Ground-state bootstrap of a soft mode with three components

On the whole of ℝ³, with ħ = 1, H = ½(p_x² + p_y² + p_z²) + V and
  V = (x² + y² + z²) + 0.1(x² + y² + z²)² + xy.
Bound the ground energy E₀ on both sides.

Bounds, including derived ones, are rounded outwards (lower ones down, upper ones up). Widths and growth factors come from the printed numbers, and keep two significant digits.

Expanded, V = 0.1x⁴ + 0.2x²y² + 0.2x²z² + 0.1y⁴ + 0.2y²z² + 0.1z⁴ + x² + xy + y² + z². The ground state is invariant under z → −z, (x, y) → (−x, −y) and (x, y) → (y, x). The partial derivatives of V are
  V_x = 0.4x³ + 0.4xy² + 0.4xz² + 2x + y
  V_y = 0.4x²y + 0.4y³ + 0.4yz² + x + 2y
  V_z = 0.4x²z + 0.4y²z + 0.4z³ + 2z
Stationarity, ⟨[H, O]⟩ = 0, gives
  O = xp_x: ⟨p_x²⟩ = 0.4⟨x⁴⟩ + 0.4⟨x²y²⟩ + 0.4⟨x²z²⟩ + 2⟨x²⟩ + ⟨xy⟩
  O = zp_z: ⟨p_z²⟩ = 0.4⟨x²z²⟩ + 0.4⟨y²z²⟩ + 0.4⟨z⁴⟩ + 2⟨z²⟩
So E₀ = ⟨ε⟩, with ε = 0.3x⁴ + 0.6x²y² + 0.6x²z² + 0.3y⁴ + 0.6y²z² + 0.3z⁴ + 2x² + 2xy + 2y² + 2z².

Every state has ⟨O†O⟩ ≥ 0, and the ground state also has ⟨O†[H, O]⟩ ≥ 0, as O cannot lower its energy. For O = ∂_x + W, with a polynomial W, these are ⟨P⟩ ≥ 0 and ⟨N⟩ ≥ 0, where
  P = xV_x + W² − W_x, N = ½V_xx − 2WV_x + 0.5|∇W|², and likewise in the other variables.

From below:
  O = ∂_x + 1.5x + 0.33y: P₁ = 0.4x⁴ + 0.4x²y² + 0.4x²z² + 4.25x² + 1.99xy + 0.1089y² − 1.5
  O = ∂_y + 0.33x + 1.5y: P₂ = 0.4x²y² + 0.4y⁴ + 0.4y²z² + 0.1089x² + 1.99xy + 4.25y² − 1.5
  O = ∂_z + 1.6z: P₃ = 0.4x²z² + 0.4y²z² + 0.4z⁴ + 4.56z² − 1.6
  ε − 0.5P₁ − 0.5P₂ − 0.48P₃ = 0.1x⁴ + 0.2x²y² + 0.208x²z² + 0.1y⁴ + 0.208y²z² + 0.108z⁴ − 0.17945x² + 0.01xy − 0.17945y² − 0.1888z² + 2.268
This equals 2.18 + Σ vᵀGv, where the positive pivots of G's Gaussian elimination show that it is a sum of squares:
  v = (z², y², xy, x², 1), G = [0.108, 0.098, −0.0067, 0.098, −0.0944; 0.098, 0.1, 0, 0.094, −0.089725; −0.0067, 0, 0.012, 0, 0.005; 0.098, 0.094, 0, 0.1, −0.089725; −0.0944, −0.089725, 0.005, −0.089725, 0.088], pivots ≈ 0.11, 0.011, 0.0082, 0.0074, 0.0027
  v = (yz, xz), G = [0.012, 0.0067; 0.0067, 0.012], pivots ≈ 0.012, 0.0083
Hence E₀ ≥ 2.18.

From above:
  O = ∂_x + 1.7x: N₄ = −1.36x⁴ − 1.36x²y² − 1.36x²z² − 6.2x² − 3.4xy + 0.2y² + 0.2z² + 2.445
  O = ∂_y + 1.7y: N₅ = −1.36x²y² − 1.36y⁴ − 1.36y²z² + 0.2x² − 3.4xy − 6.2y² + 0.2z² + 2.445
  O = ∂_z + 1.7z: N₆ = −1.36x²z² − 1.36y²z² − 1.36z⁴ + 0.2x² + 0.2y² − 6.2z² + 2.445
  −ε − 0.3N₄ − 0.3N₅ − 0.3N₆ = 0.108x⁴ + 0.216x²y² + 0.216x²z² + 0.108y⁴ + 0.216y²z² + 0.108z⁴ − 0.26x² + 0.04xy − 0.26y² − 0.26z² − 2.2005
This equals −2.386 + 0.036y²z² + vᵀGv:
  v = (y², xy, x² + z², 1), G = [0.108, 0, 0.09, −0.13; 0, 0.036, 0, 0.02; 0.09, 0, 0.108, −0.13; −0.13, 0.02, −0.13, 0.1855], pivots ≈ 0.11, 0.036, 0.033, 0.0037
Hence E₀ ≤ 2.386.

Give weight 1 to x, y and z and weight 2 to each momentum. Both conditions, for all O up to a total weight, and stationarity, for products of two such O, form a semidefinite program in the moments. Its least and greatest ⟨H⟩ bound E₀, and its duals are checked exactly. The width between the bounds is relative to the zero-point energy, E₀ − min V ≈ 2.25.

constraints | free moments | lower | upper | width | seconds
⟨V⟩ with position moments only | 9 | −0.0001 | none | — | 0.05
weight 2, without ⟨O†[H, O]⟩ ≥ 0 | 9 | 2.188 | none | — | 0.06
weight 2 (13 operators) | 9 | 2.188 | 2.334 | 0.065 | 0.09
weight 3 (32 operators) | 22 | 2.252548 | 2.2549 | 0.0010 | 0.2
weight 4 (71 operators) | 43 | 2.25264148 | 2.2526454 | 1.7×10⁻⁶ | 0.6
weight 5 (140 operators) | 81 | 2.25264159 | 2.25264160 | 4.4×10⁻⁹ | 3

Trial states give E₀ ≤ 2.283 (Hartree product) and E₀ ≤ 2.25264160 (24 oscillator states a variable). The bootstrap's upper bound passes the first at weight 3.

With constraints left out at weight 3, each bound's distance from the opposite end of the best interval, [2.25264159, 2.25264160], grows by the factor in brackets:

restriction | lower | upper
momenta appear in no product | 2.25192 (×7.7) | 2.334 (×36)
no O above weight 2 mixes three variables | 2.252544 (×1.0) | 2.2549 (×1.0)
⟨O†[H, O]⟩ ≥ 0 only to weight 2, stationarity kept | 2.188 (×690) | 2.334 (×36)
no O of weight 3 acts on x or y | 2.206 (×500) | 2.313 (×27)
no O of weight 3 acts on z | 2.231 (×230) | 2.279 (×12)

The same constraints bound other means. The further columns are uncertified.

mean of | certified at weight 3 | a loose optimum at weight 2, without ⟨O†[H, O]⟩ ≥ 0 | Hartree product state
x² | [0.3246, 0.3259] | 0.3463 | 0.31
z² | [0.30852, 0.30933] | 0.32 | 0.31
xy | [−0.0620, −0.0606] | −0.075 | 0 within 10⁻⁴
y²z² | [0.0976, 0.0988] | 0.070 | 0.096
x⁴ | [0.3096, 0.3131] | 0.2216 | 0.28
p_x² | [0.7971, 0.7987] | 0.76 | 0.81

The loose optimum has ⟨x⁴⟩/⟨x²⟩² = 1.85, while the true ratio is in [2.914, 2.972]. O = x − y − 0.02x³ + 0.03x²y − 0.03xy² − 0.02xz² + 0.02y³ + 0.02yz² has zero mean, ⟨O[H, O]⟩ ≤ 0.9256 and ⟨O²⟩ ≥ 0.712, so E₁ − E₀ ≤ 1.300 (diagonalization gives 1.290). The harmonic approximation min V + ½Σω, with min V ≈ 0 and ω ≈ 1, 1.41, 1.73, gives 2.07, which is provably too low.